7 repelling beads joined by 11 springs

Classical beads a to g move in three dimensions. Each of the springs ab, ad, af, ag, bc, cd, ce, de, dg, ef, fg has the energy r²/2, and each of the 21 pairs of beads adds 1/r², r being their distance. Springs can cross. Enclose the lowest energy E₀.

Bounds are rounded outwards (lower ones down, upper ones up), the best c down, and energies in other dimensions up. Gaps come from the printed bounds.

For any w > 0, 1/r² ≥ m(w) − wr²/2 with m = √(2w), and equality at w = 2/r⁴. Giving each pair a weight w leaves Σ m(w) plus a quadratic form in the positions, with the matrix Ω = L − L(w), where L is the springs' graph Laplacian and L(w) that of the weights. So Ω ⪰ 0 proves E₀ ≥ Σ m(w).

Equal weights. The degrees are 4, 2, 3, 4, 3, 3, 3, and det(λ − L) = λ(λ² − 6λ + 7)(λ⁴ − 16λ³ + 92λ² − 224λ + 194). Its lowest nonzero root, 1.5858, must cover the eigenvalue 7w of L(w), so w = 0.2265 (rounded down) and E₀ ≥ 14.13.

Paths. There are 11, 10 pairs at graph distances D = 1, 2. Try w = c/D⁴. By Cauchy–Schwarz a pair's r² is at most D times the sum of r² along a shortest path, so it loads each spring there by c/D³, shared equally among such paths. The loads, divided by c, are
ab: 1 + 3/8 = 1.375
ef: 1 + (7/3)/8 = 1.2917
bc cd ce: 1 + 2/8 = 1.25
ad af dg: 1 + (11/6)/8 = 1.2292
de: 1 + (4/3)/8 = 1.1667
ag: 1 + 1/8 = 1.125
fg: 1 + (5/6)/8 = 1.1042
Loads up to 1 keep Ω ⪰ 0, so c ≈ 0.7273. The unrounded c gives m ≈ 1.2060, 0.3015 and E₀ ≥ 16.28. Testing Ω directly allows c = 0.8241, for 17.33.

Free weights. E is convex in the Gram matrix of the beads, so its minimum in 6 dimensions is easy to find, and its unrounded distances give the best w, here rounded down.
pairs | D | r | w | m
ab | 1 | 1.357 | 0.589 | 1.08536
ad | 1 | 1.279 | 0.746 | 1.22147
af | 1 | 1.309 | 0.681 | 1.16705
ag | 1 | 1.211 | 0.93 | 1.36382
bc | 1 | 1.316 | 0.666 | 1.15412
cd | 1 | 1.277 | 0.752 | 1.22638
ce | 1 | 1.291 | 0.719 | 1.19917
de | 1 | 1.250 | 0.819 | 1.27984
dg | 1 | 1.288 | 0.726 | 1.20499
ef | 1 | 1.354 | 0.595 | 1.09087
fg | 1 | 1.241 | 0.844 | 1.29923
ac | 2 | 1.788 | 0.195 | 0.62450
ae | 2 | 1.833 | 0.177 | 0.59498
bd | 2 | 1.828 | 0.179 | 0.59833
be | 2 | 2.182 | 0.0882 | 0.42000
bf | 2 | 2.350 | 0.0655 | 0.36194
bg | 2 | 2.476 | 0.0532 | 0.32619
cf | 2 | 2.192 | 0.0866 | 0.41617
cg | 2 | 2.423 | 0.058 | 0.34059
df | 2 | 1.601 | 0.304 | 0.77974
eg | 2 | 1.968 | 0.133 | 0.51575
Ω has the diagonal 0.682, 0.359, 0.523, 0.474, 0.469, 0.424, 0.256, and exact elimination finds only the positive pivots 0.682, 0.111, 0.05, 0.04, 0.004, 0.001. So E₀ ≥ 18.2704. Weights of 14 digits (<0.01 s) give 18.279153, and with the best of 150 descents in 3D,
18.279153 ≤ E₀ ≤ 18.279154.

Relative to the upper bound, the gap is 23% with equal weights, 11% with paths, 5.2% with the best c and under 0.0001% with free weights. The relaxed optimum spans 3 dimensions (numerically), with Σx² = 4.83, 2.75, 1.24 along its principal axes. The best energies found in 1D (27.4934) and in 2D (18.9469) obey the same bound.